Building Bazley's bound for ¹Σ⁺, ³Σ⁺ and ³Π in Li₃He⁹⁺ (line with spacings R, 2R and R, R = 1 bohr)

Two electrons move in the continuum around fixed nuclei: Li(1), Li(2), He and Li(3) lie on a line in that order, with spacings R, 2R and R, where R = 1. In atomic units Ĥ = h₁ + h₂ + 1/r₁₂, with h = −∇²/2 − 3/r_Li(1) − 3/r_Li(2) − 2/r_He − 3/r_Li(3). Energies omit the nuclear repulsion, 6/1 + 9/1 + 6/2 + 6/3 + 9/3 + 9/4 = 25.25. The point group is C∞v, of whose rotations about the z axis only multiples of 45° are used to sort the states. In each of the sectors ¹Σ⁺ (totally symmetric), ³Σ⁺ and ³Π (transforming like x), the levels are E₀ ≤ E₁ ≤ …, with each multiplet counted once. Which configurations carry the lower bound on E₀?

Bounds are rounded outwards (lower ones down, upper ones up). Gaps and percentages come from the printed numbers.

The states of h below −2.88 are counted by the eigenvalues above 1 of its Birman–Schwinger kernel. Expanding that in 2024 Sturmians, with a bound on the rest, shows that eigenvalue number 24 is at most 0.993, so there are only 23: 9×σ + 5×π + 2×δ. Gaussian orbitals |i⟩ approximate those, and 2×π + 2×σ more, marked °, allow for correlation. Bounds on their residuals prove h ≥ Σ eᵢ|i⟩⟨i| − 2.88(1 − P), where P projects on all 29. These are the main ones used below, with their radius about the centre of charge, their mean inverse distance from each kind of centre (which shows where they sit) and their e:

orbital | √⟨r²⟩ | ⟨1/r_Li(1)⟩ | ⟨1/r_Li(2)⟩ | ⟨1/r_He⟩ | ⟨1/r_Li(3)⟩ | e
1σ | 1.42 | 1.76 | 2.41 | 0.44 | 0.30 | −9.950
2σ | 1.95 | 0.27 | 0.37 | 1.38 | 2.63 | −8.561
3σ | 1.68 | 2.40 | 1.82 | 0.42 | 0.30 | −8.046
4σ | 1.50 | 0.36 | 0.54 | 1.90 | 1.39 | −6.528
1π | 1.6 | 0.87 | 1.04 | 0.46 | 0.32 | −5.192
5σ | 1.5 | 0.59 | 0.99 | 0.88 | 0.58 | −4.781
2π | 1.9 | 0.38 | 0.47 | 0.88 | 0.79 | −4.573
6σ | 1.9 | 0.89 | 0.82 | 0.49 | 0.36 | −4.102
7σ | 2.4 | 0.43 | 0.46 | 0.64 | 0.65 | −3.841
3π | 2.1 | 0.62 | 0.62 | 0.55 | 0.54 | −3.814
4π | 2.5 | 0.53 | 0.63 | 0.41 | 0.38 | −3.167
5π | 2.6 | 0.41 | 0.43 | 0.57 | 0.49 | −2.970
6π° | 2.1 | 0.56 | 0.59 | 0.80 | 0.87 | −2.514
10σ° | 1.7 | 0.68 | 2.14 | 0.69 | 0.52 | −2.485
7π° | 2.2 | 0.71 | 1.03 | 0.57 | 0.52 | −1.634

Without repulsion a configuration has its bare energy, the sum of its e. A state with an electron outside P is only known to lie above −9.950 − 2.88 = −12.830, a ceiling on every bound from these orbitals. Bazley's projection restores part of the repulsion: by Cauchy–Schwarz, 1/r₁₂ is at least the operator that is (Q r₁₂ Q)⁻¹ on a set Q of configurations and 0 elsewhere, so that replacement lowers every level. A bound is set either by an eigenvalue of the matrix inside Q or by something left outside. Q starts from the lowest configuration. Each later step adds the lowest one outside if that holds the bound down, and otherwise the one that gains most at that step. The first few give a certificate: with their bare energies D on a diagonal and a rounded matrix M ≥ Q r₁₂ Q, completing squares in D + M⁻¹ − x leaves as many negative ones as there are eigenvalues below x. That is done with the exact M⁻¹ and shown rounded, without terms under 0.0005, and rounding M and x can leave it a little below the table's row for the same configurations. The conclusions use each table's last row, and not these short certificates.

¹Σ⁺ has 11·12/2 (σ⊗σ) + 7·8/2 (π⊗π) + 2·3/2 (δ⊗δ) = 97 configurations. From above, 256 correlated Gaussians give −18.3616, which leaves 1.5384 to recover from bare (1σ)².

added to Q | its bare energy | bound set by | E₀ ≥ | recovered
(1σ)² | −9.950 − 9.950 = −19.900 | Q's matrix | −18.682 | 79.2%
(3σ)² | −8.046 − 8.046 = −16.092 | Q's matrix | −18.624 | 82.9%
1σ 5σ | −9.950 − 4.781 = −14.731 | Q's matrix | −18.603 | 84.3%
1σ 10σ° | −9.950 − 2.485 = −12.435 | Q's matrix | −18.590 | 85.2%
(1π)² | −5.192 − 5.192 = −10.384 | Q's matrix | −18.584 | 85.5%
1σ 7σ | −9.950 − 3.841 = −13.791 | Q's matrix | −18.579 | 85.9%
1σ 4σ | −9.950 − 6.528 = −16.478 | Q's matrix | −18.574 | 86.2%
all 97 |  | Q's matrix | −18.522 | 89.6%

For the first three, with x = −18.604:

rows of M | rows of M⁻¹, to four decimals | diagonal of D + M⁻¹ − x
0.821  −0.228  −0.180 | 1.3228  0.2859  0.1157 | 0.0268
−0.228  1.008  0.116 | 0.2859  1.0614  −0.0404 | 3.5734
−0.180  0.116  1.772 | 0.1157  −0.0404  0.5787 | 4.4517

The quadratic form is about 4.452(v₃ + 0.026v₁ − 0.009v₂)² + 3.573(v₂ + 0.080v₁)² + 0.0007v₁². Outside Q nothing is below 1σ 2σ at −18.511, so E₀ ≥ −18.604, against the table's −18.603.

³Σ⁺ has 11·10/2 (σ⊗σ) + 7·6/2 (π⊗π) + 2·1/2 (δ⊗δ) = 77 configurations. From above, 256 correlated Gaussians give −18.1296, which leaves 0.3814 to recover from bare 1σ 2σ.

added to Q | its bare energy | bound set by | E₀ ≥ | recovered
1σ 2σ | −9.950 − 8.561 = −18.511 | Q's matrix | −18.195 | 82.9%
2σ 3σ | −8.561 − 8.046 = −16.607 | Q's matrix | −18.190 | 84.2%
1σ 4σ | −9.950 − 6.528 = −16.478 | Q's matrix | −18.185 | 85.5%
3σ 4σ | −8.046 − 6.528 = −14.574 | Q's matrix | −18.185 | 85.5%
1σ 7σ | −9.950 − 3.841 = −13.791 | Q's matrix | −18.184 | 85.7%
2σ 6σ | −8.561 − 4.102 = −12.663 | Q's matrix | −18.184 | 85.7%
1σ 3σ | −9.950 − 8.046 = −17.996 | Q's matrix | −18.184 | 85.7%
all 77 |  | Q's matrix | −18.183 | 86.0%

For the first three, with x = −18.186:

rows of M | rows of M⁻¹, to four decimals | diagonal of D + M⁻¹ − x
3.17  −0.46  −0.39 | 0.3280  0.0444  0.0500 | 0.0030
−0.46  3.39  0.01 | 0.0444  0.3010  0.0056 | 1.8800
−0.39  0.01  2.55 | 0.0500  0.0056  0.3998 | 2.1078

The quadratic form is about 2.108(v₃ + 0.024v₁ + 0.003v₂)² + 1.880(v₂ + 0.024v₁)² + 0.0008v₁². Outside Q nothing is below 1σ 3σ at −17.996, so E₀ ≥ −18.186, against the table's −18.185.

³Π has 11·7 (σ⊗π) + 7·2 (π⊗δ) = 91 configurations. From above, 256 correlated Gaussians give −14.3229, which leaves 0.8191 to recover from bare 1σ 1π.

added to Q | its bare energy | bound set by | E₀ ≥ | recovered
1σ 1π | −9.950 − 5.192 = −15.142 | 1σ 2π | −14.523 | 75.6%
1σ 2π | −9.950 − 4.573 = −14.523 | Q's matrix | −14.419 | 88.3%
1σ 4π | −9.950 − 3.167 = −13.117 | Q's matrix | −14.410 | 89.4%
1σ 7π° | −9.950 − 1.634 = −11.584 | Q's matrix | −14.405 | 90.0%
1π 5σ | −5.192 − 4.781 = −9.973 | Q's matrix | −14.400 | 90.6%
1σ 6π° | −9.950 − 2.514 = −12.464 | Q's matrix | −14.397 | 91.0%
1σ 5π | −9.950 − 2.970 = −12.920 | Q's matrix | −14.394 | 91.3%
all 91 |  | Q's matrix | −14.371 | 94.1%

For the first three, with x = −14.411:

rows of M | rows of M⁻¹, to four decimals | diagonal of D + M⁻¹ − x
1.371  −0.293  −0.252 | 0.7642  0.0872  0.0881 | 0.0332
−0.293  2.726  −0.157 | 0.0872  0.3782  0.0347 | 0.2662
−0.252  −0.157  2.342 | 0.0881  0.0347  0.4388 | 1.7328

The quadratic form is about 1.733(v₃ + 0.051v₁ + 0.020v₂)² + 0.266(v₂ + 0.322v₁)² + 0.0012v₁². Outside Q nothing is below 1σ 3π at −13.764, so E₀ ≥ −14.411, against the table's −14.410.

Taking out of the full Q every configuration with an orbital of one symmetry lowers the bounds by:

orbitals | ¹Σ⁺ | ³Σ⁺ | ³Π
σ | 1.378 (to bare (1σ)²) | 0.328 (to bare 1σ 2σ) | 0.771 (to bare 1σ 1π)
π | 0.029 | 0.001 | 0.771 (to bare 1σ 1π)
δ | under 0.001 | under 0.001 | 0.003

The full bounds took 17 s. In the vector that attains each (uncertified), the slack comes from the projected repulsion and from replacing h by e. Those two parts reach from the unrounded bound up to that vector's own true energy, and so need not add up to the gap to the Gaussians' upper bound. That gap is also given relative to the ionization energy (the ion's ground energy, from a separate trial function, less this level's upper bound: −9.927 + 18.361 = 8.434 for ¹Σ⁺, −9.927 + 18.129 = 8.202 for ³Σ⁺, −9.927 + 14.322 = 4.395 for ³Π).

sector | leading weights | true − projected repulsion | ⟨h₁ + h₂⟩ − bare | gap
¹Σ⁺ | (1σ)² 0.982, (3σ)² 0.0087, 1σ 3σ 0.0043 | 1.4563 − 1.3156 = 0.1407 | 0.0443 | 0.1604 (1.9%)
³Σ⁺ | 1σ 2σ 0.998, 2σ 3σ 0.00064, 1σ 4σ 0.00060 | 0.3256 − 0.3251 = 0.0005 | 0.0536 | 0.0534 (0.65%)
³Π | 1σ 1π 0.864, 1σ 2π 0.129, 1σ 4π 0.0027 | 0.6982 − 0.6762 = 0.0220 | 0.0306 | 0.0481 (1.1%)